Searching for the best lower bound from a fixed number of operators: one N–N σ bond and two lone pairs of methylhydrazine with its N2–N3 bond stretched to 2.90 Å

Methylhydrazine (CH₆N₂, SMILES CNN, with its heavy atoms numbered from the left), with its N2–N3 bond stretched from 1.42 to 2.90 Å. We keep 6 electrons in 4 atom-centred combinations of RHF/cc-pVDZ orbitals, and freeze the other 20. They are 1 = sp(N2), 2 = sp(N3), 3 = p(N2→N3), 4 = p(N3→N2).

Let a_p and b_p remove an up and a down electron from orbital p, and E_pq = a_p†a_q + b_p†b_q. Then H = Σ h_pq E_pq + ½ Σ (pq|rs) (E_pq E_rs − δ_qr E_ps) is defined by these rounded integrals, with h_pq = h_qp and (pq|rs) = (qp|rs) = (rs|pq). Any others are set to zero. That can drop small repulsion integrals, apart from their mean field, which we add to h. With that and the rounding, this H is only a model of the active space. Energies are in millihartree.
h11 = −2451, h22 = −2463, h33 = −2178, h44 = −2196, h12 = −3, h13 = −89, h14 = −1, h23 = −4, h24 = −94, h34 = 24
(11|11) = 774, (11|22) = 192, (11|33) = 615, (11|44) = 206, (22|22) = 766, (22|33) = 200, (22|44) = 597, (33|33) = 662, (33|44) = 218, (44|44) = 635
(13|13) = 76, (24|24) = 72, (34|34) = 5
(11|12) = −2, (11|13) = −3, (11|14) = −4, (11|23) = −2, (11|24) = 19, (11|34) = −20, (22|12) = −2, (22|13) = 19, (22|14) = −2, (22|23) = −3, (22|34) = −16, (33|13) = 14, (33|14) = −2, (33|23) = −3, (33|24) = 21, (33|34) = −20, (44|13) = 21, (44|14) = −2, (44|24) = 16, (44|34) = −15
(13|14) = −4, (13|24) = 4, (13|34) = 2, (23|24) = −4, (24|34) = 2

E₀ is the lowest energy of this finite-basis H for 6 electrons with total spin 0. ⟨H⟩ is linear in the moments γ_pq = ⟨E_pq⟩ and Γ(pq|rs) = ⟨E_pq E_rs⟩ − δ_qr γ_ps, the spin-free one- and two-electron reduced density matrices (RDMs). As H is real, we can take the state to be real, with γ_pq = γ_qp and Γ(pq|rs) = Γ(rs|pq) = Γ(qp|sr). Minimizing ⟨H⟩ over all values of the moments that meet a chosen set of necessary conditions is a semidefinite program, and gives a lower bound (the variational 2-RDM method, or bootstrap).

Our operators are the excitations E_pq, the triplet excitations M_pq = √6 b_p†a_q, the singlet pairs S_pq = b_q a_p + b_p a_q, the triplet pairs T_pq = √6 a_q a_p, the hole pairs S† and T†, and c_p = √2 a_p and c†. The square roots only clear fractions. Averaging a state over all directions of its spin leaves γ and Γ unchanged, so we always do so, for trial states too. Then γ and Γ determine the averages of our operators' products. Normal ordering gives
⟨E_pq†E_rs⟩ = δ_pr γ_qs + Γ(qp|rs)
⟨M_pq†M_rs⟩ = 3δ_pr γ_qs − Γ(qp|rs) − 2Γ(qs|rp)
⟨S_pq†S_rs⟩ = Γ(pr|qs) + Γ(ps|qr)
For holes, add 2δ_pq w_rs + 2δ_rs w_pq − δ_ps w_rq − δ_rq w_ps to each Γ(pq|rs), where w = δ − γ.

The N-representability conditions that we impose are:
- Sum rules, two for the number of electrons and one for the total spin: Σ γ_pp = 6, Σ_r Γ(pq|rr) = 5γ_pq and Σ_r Γ(pr|rq) = −γ_pq.
- Box bounds: 0 ≤ γ_pp ≤ 2, 0 ≤ Γ(pp|qq) ≤ 4, and any other γ is within ±1 and Γ within ±2.
- ⟨A†A⟩ ≥ 0 for each single operator A above.
- The square O†O has ⟨O†O⟩ ≥ 0 for every real combination O of the operators in a chosen basis, so that their moment matrix ⟨A†B⟩ is positive semidefinite. It has a block for each type of operator, and the constant 1 counts as type E. Complete blocks give the P (S, T), Q (S†, T†) and G (E, M) conditions. With only two holes, Q alone would already be exact.

This H is small enough to diagonalize, so we do that first. To make a trial state, we take the main kets of the exact lowest state, and optimize and round their amplitudes. This trial state, which we don't normalize, gives an upper bound. In its kets, pq creates the singlet pair a_p†b_q† + a_q†b_p†, and pp creates a_p†b_p†.
ψ = 200|11 22 34⟩ + 54|11 22 44⟩ + 46|11 22 33⟩ − 14|11 23 44⟩ − 14|14 22 33⟩ − 7|22 33 44⟩ − 5|11 33 44⟩ − 3|11 24 33⟩ − 3|13 22 44⟩
Its energy is U ≈ −8614.993, and its correlation energy, counted from the determinant of its most occupied natural orbitals, is 133. The orbitals hold 1.99, 1.99, 1.00 and 1.01 electrons, each rounded separately. By the gap we mean U minus the lower bound, and by a gain or loss a rise or fall of the lower bound. We also solve with complete blocks beforehand, and use that bound and E₀ to judge our progress and decide when to stop.

We start with the operators that act only within orbitals {1, 3} or {2, 4}:
Complete blocks: c, c†
Block E: 1, E11, E13, E22, E24, E31, E33, E42, E44
Block M: M11, M13, M22, M24, M31, M33, M42, M44
Block S: all but S12, S14, S23 and S34
Block S†: all but S12†, S14†, S23† and S34†
Block T: T13, T24
Block T†: T13†, T24†
The bound is then −8817.4.

We may add 12 operators, and want the smallest gap. We first choose them greedily. At each step we look for single operators or small groups that would rule out the current minimizer, and shortlist them, mainly by cheap estimates that use ψ. We try each candidate by solving again, and keep the one that raises the bound most per operator. Those that we show or work through are picked afterwards: the winner, and a sample that favours large gains and violations. Choices are made before rounding, and ties or very near ties are broken arbitrarily. Gains, losses and computed bounds follow from the rounded gaps, so a very small gain or loss shows as zero. Moments, matrix entries, weights and other diagnostics are each rounded from unrounded values, so they can disagree in the last digits, or show as zero when small. Numbers are computed in floating point unless they are called proved. Proved bounds are rounded outwards, and the windows between them come from the printed numbers, as do percentages. By the minimizer we mean the optimal moments, taken near their analytic centre if they aren't unique.

The dual solution is a certificate: it writes ⟨H⟩ as the bound plus nonnegative terms, such as weighted squares. A term's slack is its value in ψ, so the slacks add up to the gap and show where the bound, or ψ, falls short. In a tight certificate, an operator's square can therefore have a large weight only if the operator nearly annihilates ψ. A certificate's split into squares isn't unique, so squares that we quote in different places can come from different splits.

Step 1. The gap is 202.4. We try 28 candidates, and show 10.
Terms with most slack, taking at most one from each block: the square of c3† + 0.98 c4† + 0.69 c2† + 0.41 c1† with weight 27 has 25; 18(2 − Γ(11|34)) has 19; 10(2 − Γ(33|34)) has 18.
(a) The minimizer has Γ(13|43) = −2 (0.02 in ψ; coefficient 4 in ⟨H⟩, counting every term with this moment), Γ(33|34) = 2 (0.21 in ψ; coefficient −40 in ⟨H⟩), γ33 = 1.00, γ34 = 1.00, γ44 = 1.00, Γ(13|31) = −1, Γ(13|33) = 0.04, Γ(33|33) = 0.00 and Γ(34|43) = 1.00. For O = E34 + 0.9 E13 − 0.9 E33,
⟨O†O⟩ = [γ44 + Γ(34|43)] + 0.81[γ33 + Γ(13|31)] + 0.81[γ33 + Γ(33|33)] + 1.8Γ(13|43) − 1.8[γ34 + Γ(33|34)] − 1.62Γ(13|33) = 2.00 + 0.00 + 0.81 − 3.60 − 5.40 − 0.06 = −6.25, against 1.5 in ψ.
Adding E34 would constrain Γ(11|34), Γ(33|34), Γ(22|34), Γ(13|43) and 3 more, whose box-bound terms have slack 19 + 18 + 11 + 8 + 24 = 80. It gains 50.7.
(b) The minimizer has Γ(13|14) = 2 (0.03 in ψ; coefficient −8 in ⟨H⟩) and Γ(34|44) = −1.00 (0.25 in ψ; coefficient −30 in ⟨H⟩). For A = S34†, B = S11† and C = S44†,
⟨A†A⟩ = 2 − γ33 − γ44 + Γ(33|44) + Γ(34|43) = 2.00
⟨A†B⟩ = 2Γ(13|14) = 4, ⟨B†B⟩ = 4 − 4γ11 + 2Γ(11|11) = 0
⟨A†C⟩ = −2γ34 + 2Γ(34|44) = −4.01, ⟨B†C⟩ = 2Γ(14|14) = 0, ⟨C†C⟩ = 4 − 4γ44 + 2Γ(44|44) = 0
So O = A − 0.8B + 0.8C has ⟨O†O⟩ = −11, against 1.2 in ψ.
Adding S34† would constrain Γ(33|34), Γ(23|24), Γ(13|14), Γ(23|44) and 2 more, whose box-bound terms have slack 18 + 16 + 16 + 12 + 16 = 78. It gains 71.9.
(c) The minimizer has Γ(22|23) = 2.00 (0.00 in ψ; coefficient −6 in ⟨H⟩), γ22 = 2.00, γ23 = 0.00, Γ(22|22) = 2.00, Γ(22|33) = 2.00 and Γ(23|32) = −1.00. For O = M22 + M23,
⟨O†O⟩ = [3γ22 − 3Γ(22|22)] + [3γ33 − 2Γ(22|33) − Γ(23|32)] + 2[3γ23 − 3Γ(22|23)] = 0.00 + 0.00 − 12.00 = −12.00, against less than 0.1 in ψ.
Adding M23 would constrain Γ(23|24), Γ(23|44), Γ(22|34), Γ(24|43) and 3 more, whose box-bound terms have slack 16 + 12 + 11 + 8 + 10 = 57. It gains 43.8.
Gains from other candidates: E12 → 19.9; M12 → 20.0; M14 → 36.2; M34 → 43.9; M43 → 53.3; S34 → 64.1; S23† → 24.0.
We keep S34†, which puts a singlet pair into p(N2→N3) and p(N3→N2). The new certificate has S34† in the square of S24† + S44† − 0.8 S11† + 0.05 S34† + …, with weight 47, and its cross terms with S34† supply all of the coefficient −8 of Γ(13|14) in ⟨H⟩.

In tables, O combines the new operators, and perhaps some already in the basis, so that its square has a negative average at the minimizer.

Step 2. The gap is 130.5. We try 29 candidates, and show 8.
Terms with most slack: the square of c4† + 0.99 c3† + 0.38 c1† + 0.29 c2† with weight 47 has 46; the square of S44† + 0.96 S33† + 0.31 S24† + 0.05 S22† + … with weight 52 has 21.
The off-diagonal moments that lower the minimizer's energy most, relative to ψ, are Γ(11|34) = 2 (0.93 in ψ; coefficient −40 in ⟨H⟩), Γ(33|34) = 1.00 (0.21 in ψ; coefficient −40 in ⟨H⟩) and Γ(34|44) = 0.98 (0.25 in ψ; coefficient −30 in ⟨H⟩).
The minimizer has Γ(11|14) = 2 (0.00 in ψ; coefficient −8 in ⟨H⟩), γ11 = 2.00, γ14 = 0.00, γ44 = 1.00, Γ(11|11) = 2.00, Γ(11|44) = 2.00 and Γ(14|41) = −1.00. For O = M11 + M14,
⟨O†O⟩ = [3γ11 − 3Γ(11|11)] + [3γ44 − 2Γ(11|44) − Γ(14|41)] + 2[3γ14 − 3Γ(11|14)] = 0.00 + 0.00 − 12.00 = −12.00, against less than 0.1 in ψ.
Adding M14 would constrain Γ(11|34), Γ(14|22), Γ(14|44), Γ(11|14) and 3 more, whose box-bound terms have slack 9 + 6 + 5 + 3 + 7 = 30. It gains 23.7.
Other candidates:
add | O | ⟨O†O⟩ | in ψ | gain
E34 | E13 + 0.6 E34 | −1.7 | 0.72 | 83.2
M12 | M11 + M12 | −12 | <0.1 | 22.9
M34 | M13 − M34 | −12 | 0.3 | 90.2
M43 | M24 − M43 | −12 | 0.3 | 91.8
S12 | S13 + 0.9 S12 | −4.6 | 2.6 | 11.9
S14† | S11† − S14† | −8.0 | 0.02 | 24.1
T14† | T13† − T14† | −1.0 | 0 | 0.0
We keep M43, which moves an electron from p(N2→N3) to p(N3→N2) and flips its spin. The new certificate has M43 in the square of M43 + 0.96 M33 + 0.74 M44 − 0.04 M31 + …, with weight 15, and its cross terms with M43 supply all of the coefficient 4 of Γ(13|43) in ⟨H⟩.

Step 3. The gap is 38.7. We try 28 candidates, and show 8.
Slack in each block or other part of the certificate, leaving out any that rounds to zero: box bounds 36.6, E 0.4, M 0.5, S† 0.5, c† 0.7.
The minimizer has Γ(12|31) = −2 (0.00 in ψ; coefficient 0 in ⟨H⟩), γ22 = 1.99, γ23 = 0.05, γ33 = 1.01, Γ(12|21) = −1.98 and Γ(13|31) = −0.99. For O = E12 + E13,
⟨O†O⟩ = [γ22 + Γ(12|21)] + [γ33 + Γ(13|31)] + 2[γ23 + Γ(12|31)] = 0.01 + 0.02 − 3.90 = −3.87, against 0.01 in ψ.
Adding E12 would constrain Γ(12|33), Γ(12|44) and Γ(12|31), whose box-bound terms have slack 8.0 + 8.0 + 0.9 = 16.9. It gains 19.1.
Other candidates:
add | O | ⟨O†O⟩ | in ψ | gain
E23 | E13 + E23 | −3.9 | 0.02 | 20.6
E43 | E11 − 0.9 E22 − 0.8 E43 | −2.4 | 1.1 | 8.6
M12 | M12 − M13 | −12 | <0.1 | 19.8
M14 | M14 − M24 | −12 | <0.1 | 24.9
M21 | M21 + M22 | −12 | <0.1 | 19.5
S12† | S12† + S13† | −8.1 | <0.01 | 19.8
T14† | T13† − T14† | −3.5 | 0 | 9.0
We keep M14, which moves an electron from p(N3→N2) to sp(N2) and flips its spin. To see why M14 and M31 go together, note that M14|22 33 44⟩ = M31|11 22 34⟩. These kets have amplitudes −7 and 200 in ψ, so they cancel in M14 + 0.035 M31. Its square averages to 0.00089 in ψ, against 0.0040 for M14 alone. The new certificate has M14 in the square of M14 + 0.31 M43 + 0.06 M13 + 0.04 M31 + …, with weight 42, and its cross terms with M14 supply −11 of the coefficient −40 of Γ(11|34) in ⟨H⟩.

Step 4. The gap is 13.80. We try 26 candidates, and show 10.
(a) The minimizer has Γ(12|33) = −2 (0.00 in ψ; coefficient 0 in ⟨H⟩) and Γ(13|32) = −2 (0.00 in ψ; coefficient 0 in ⟨H⟩). For A = M13 and B = M23,
⟨A†A⟩ = 3γ33 − 2Γ(11|33) − Γ(13|31) = 0.04
⟨A†B⟩ = −2Γ(12|33) − Γ(13|32) = 6, ⟨B†B⟩ = 3γ33 − 2Γ(22|33) − Γ(23|32) = 0.00
So O = A − B has ⟨O†O⟩ = −12, against less than 0.1 in ψ.
Adding M23 would constrain Γ(12|33), Γ(11|23), Γ(13|32) and Γ(12|31), whose box-bound terms have slack 5.3 + 3.2 + 2.7 + 0.8 = 12.0. It gains 12.43.
(b) The minimizer has Γ(13|32) = −2 (0.00 in ψ; coefficient 0 in ⟨H⟩), Γ(12|33) = −2 (0.00 in ψ; coefficient 0 in ⟨H⟩), Γ(11|33) = 1.98, Γ(13|31) = −0.99, Γ(22|33) = 2.00 and Γ(23|32) = −0.99. For O = S13 + S23,
⟨O†O⟩ = [Γ(11|33) + Γ(13|31)] + [Γ(22|33) + Γ(23|32)] + 2[Γ(12|33) + Γ(13|32)] = 0.99 + 1.01 − 8.00 = −6.00, against 2.0 in ψ.
Adding S23 would constrain Γ(12|33) and Γ(13|32), whose box-bound terms have slack 5.3 + 2.7 = 8.0. It gains 7.49.
Gains from other candidates: E12 → 11.23; E21 → 11.24; M12 → 11.91; M21 → 11.77; M34 → 0.94; S12 → 3.84; S12† → 11.98; S23† → 10.51.
We keep M23, which moves an electron from p(N2→N3) to sp(N3) and flips its spin. Note that M23|11 33 44⟩ = M42|11 22 34⟩. These kets have amplitudes −5 and 200 in ψ, so they cancel in M23 + 0.025 M42. Its square averages to 0.00073 in ψ, against 0.0024 for M23 alone. The new certificate has M23 in the square of M23 − 0.6 M24 + 0.13 M14 + 0.04 M42 + 0.03 M33 + …, with weight 11, and its cross terms with M23 supply −2.0 of the coefficient −6 of Γ(23|33) in ⟨H⟩.

If a square averages to −v at the minimizer, forcing it up to zero should raise the bound by about kv²/2, where k is its stiffness. A new operator often gains more than that, since it allows other squares too. One extra solve gives the stiffness of every square: 1/k = gᵀ(∇²Φ)⁻¹g, where g is the gradient of that average with respect to the independent moments, and Φ = −μ Σ log det is the interior-point solver's barrier, summed over the blocks and scalar inequalities, at the central path's point with μ = gap/200. These estimates can be a poor guide, so we leave them out at steps where box bounds account for much of the gap, and out of a step's table, or its set of worked examples, if that has an estimate far above the gap.

Step 5. The gap is 1.372. We try 22 candidates, and show 12.
Slack by part: E 0.37, M 0.44, S† 0.10, c† 0.46.
Terms with most slack: the square of M43 + 0.9 M33 + 0.65 M44 + 0.46 M14 + … with weight 14 has 0.41; the square of c2† + 0.21 c1† + 0.11 c4† + 0.11 c3† with weight 134 has 0.38.
(a) The minimizer has Γ(14|22) = 0.12 (0.00 in ψ; coefficient −4 in ⟨H⟩). For A = S12† and B = S24†,
⟨A†A⟩ = 2 − γ11 − γ22 + Γ(11|22) + Γ(12|21) = 0.00
⟨A†B⟩ = −γ14 + Γ(12|24) + Γ(14|22) = 0.041, ⟨B†B⟩ = 2 − γ22 − γ44 + Γ(22|44) + Γ(24|42) = 0.00
So O = A − B has ⟨O†O⟩ = −0.082, against 0.0004 in ψ.
Adding S12† would give the enlarged matrix the lowest eigenvalue −0.043, whose eigenvector's square has stiffness 230, which suggests a gain of 0.21. It gains 0.341.
(b) The minimizer has Γ(23|44) = 0.09 (−0.02 in ψ; coefficient 0 in ⟨H⟩). For A = M24, B = M34 and C = M44,
⟨A†A⟩ = 3γ44 − 2Γ(22|44) − Γ(24|42) = 0.03
⟨A†B⟩ = −2Γ(23|44) − Γ(24|43) = −0.12, ⟨B†B⟩ = 3γ44 − 2Γ(33|44) − Γ(34|43) = 0.22
⟨A†C⟩ = −3Γ(24|44) = −0.17, ⟨B†C⟩ = −3Γ(34|44) = −0.76, ⟨C†C⟩ = 3γ44 − 3Γ(44|44) = 2.80
So O = A + B + 0.3C has ⟨O†O⟩ = −0.30, against 0.015 in ψ.
Adding M34 would give eigenvalue −0.19 and stiffness 12, so we expect 0.22. It gains 0.758.
(c) The minimizer has Γ(14|22) = 0.121 (0.00 in ψ; coefficient −4 in ⟨H⟩), γ11 = 1.990, γ14 = 0.024, γ44 = 1.019, Γ(11|22) = 3.964, Γ(12|21) = −1.98, Γ(12|24) = −0.057, Γ(22|44) = 2.020 and Γ(24|42) = −1.01. For O = M21 + M24,
⟨O†O⟩ = [3γ11 − 2Γ(11|22) − Γ(12|21)] + [3γ44 − 2Γ(22|44) − Γ(24|42)] + 2[3γ14 − Γ(12|24) − 2Γ(14|22)] = 0.022 + 0.027 − 0.226 = −0.177, against 0.031 in ψ.
Adding M21 would give eigenvalue −0.11 and stiffness 0.023, so we expect less than 0.001. It gains 0.319.
Gains from other candidates: E21 → 0.209; E23 → 0.056; E34 → 0.261; M41 → 0.660; S14, S23 and S34 → 0.014; S14 and S34 → 0.014; T12† → 0.295; T23† → 0.014; T34† → 0.295.
We keep M34, which moves an electron from p(N3→N2) to p(N2→N3) and flips its spin.

Step 6. The gap is 0.614. We try 24 candidates.
As a check, we then solve for each operator not yet in block E, with these gains: E12 → 0.081; E14 → 0.063; E21 → 0.047; E23 → 0.107; E32 → 0.004; E34 → 0.070; E41 → 0.010; E43 → 0.069.
And for each not yet in block M: M12 → 0.113; M21 → 0.094; M32 → 0.303; M41 → 0.301.
And for each not yet in block S†: S12† → 0.243; S14† → 0.206; S23† → 0.233.
And for each not yet in block T†: T12† → 0.190; T14† → 0.003; T23† → 0.003; T34† → 0.190.
The best of these is also the best of our candidates. We keep M32, which moves an electron from sp(N3) to p(N2→N3) and flips its spin.

With 6 operators added, the bound is −8615.304 and the gap is 0.311. We stop here, because the gap is already small enough. From now on we allow only 6 operators, instead of 12.

Later choices can make earlier ones redundant, so we next try swaps. We take out each of the added operators in turn, try up to 20 likely others in its place, and list the best of them. For up to seven rounds we make the best swap, unless it gains very little. After the first round, a table may show only the best swap and a random sample of the others.

Swap 1. The gap is 0.311.
Terms with most slack: the square of E24 + 0.98 E13 + 0.26 E11 − 0.41 + … with weight 21 has 0.16; the square of M13 + 0.74 M33 + 0.65 M44 + 0.63 M22 + … with weight 30 has 0.044.
take out | gap without it | put in | gap then
M14 | 16.33 | S14† | 2.349
M23 | 3.53 | E12 | 0.448
M32 | 0.614 | M41 | 0.313
M34 | 1.029 | M41 | 0.521
M43 | 1.006 | S14† | 0.314
S34† | 1.733 | S12† | 0.830
These swaps would gain very little, if anything, so we stop.

A greedy search favours the blocks that it has already opened. So for each block that lacks more than 4 operators at the start, we also try filling it first, and using the others only once it stops gaining. In both stages we undo any last steps that gain little per operator. These are the operators picked, with the gap after each:
Block E first: E34 → 151.7; E43 → 73.0; E23 → 38.0; E14 → 6.11; E32 → 4.87; E41 → 3.69.
Block M first: M43 → 149.1; M34 → 81.1; M14 → 32.2; M23 → 1.881; M41 → 1.604; M21 → 0.873.
We also try a beam search, with a tighter shortlist. It extends each basis by only its most promising candidates, and keeps the best four such bases of each size, counting those with equal gaps as one. It picks these, with the gap after each: S34† → 130.5; M43 → 38.7; S14† → 14.27; S23† → 1.130; S12† → 0.341; E23 → 0.192.

We can also work downwards, by completing blocks and then repeatedly dropping the new operators that the certificate needs least, until few enough are left:
blocks completed | new operators | gap with them all | left after pruning | gap
M | 8 | 0.165 | M12, M14, M32, M34, M41, M43 | 1.774
all | 32 | 0.010 | M14, M23, M32, M34, M41, S34† | 0.611
We also try completing block E, but even that doesn't beat the greedy choice, so we don't prune it.

The best choice that we kept is E23, M43, S12†, S14†, S23† and S34†, with a gap of 0.192 against the greedy 0.311. It has 2 operators in common with the greedy choice.

Completing every block, which gives all of P, Q and G, would leave a gap of 0.010. Adding the T1 and T2 conditions as well, ⟨O†O + OO†⟩ ≥ 0 for every cubic O, would leave 0.010.

The sum-of-squares certificate for the conditions that we chose, rounded to rational numbers and verified in exact arithmetic, proves E₀ ≥ −8615.186. These are some of its main squares:
weight | operator | slack
238 | S24† + 0.12 S23† − 0.1 S22† + 0.04 S44† + … | 0.0004
225 | S11† + 0.09 S33† + … | 0.001
108 | S44† + 0.25 S34† + 0.14 S23† + 0.04 S14† + … | 0.0002
99 | S33† + 0.28 S34† + 0.09 S23† + … | 0.0004
99 | E24 − 0.31 E11 − 0.3 E23 + 1 + … | 0.151
57 | M22 + 0.7 M44 + 0.62 M33 − 0.45 M43 + … | 0.017
Since S24† puts an electron into the nearly full sp(N3), it nearly annihilates ψ, and its square averages to only 0.0004 there.
Since S11† puts an electron into the nearly full sp(N2), it nearly annihilates ψ, and its square averages to only 0.0023 there.
Note that S44†|11 22 33⟩ = −S34†|11 22 34⟩. These kets have amplitudes 46 and 200 in ψ, so they cancel in S44† + 0.23 S34†. Its square averages to 0 in ψ, against 0.10 for S44† alone.

With the trial state, we have proved −8615.186 ≤ E₀ ≤ −8614.992, a window of 0.194, or 0.15% of ψ's correlation energy. Our earlier diagonalization gave E₀ ≈ −8615.003, so the lower bound is off by 0.183 and the upper by 0.011.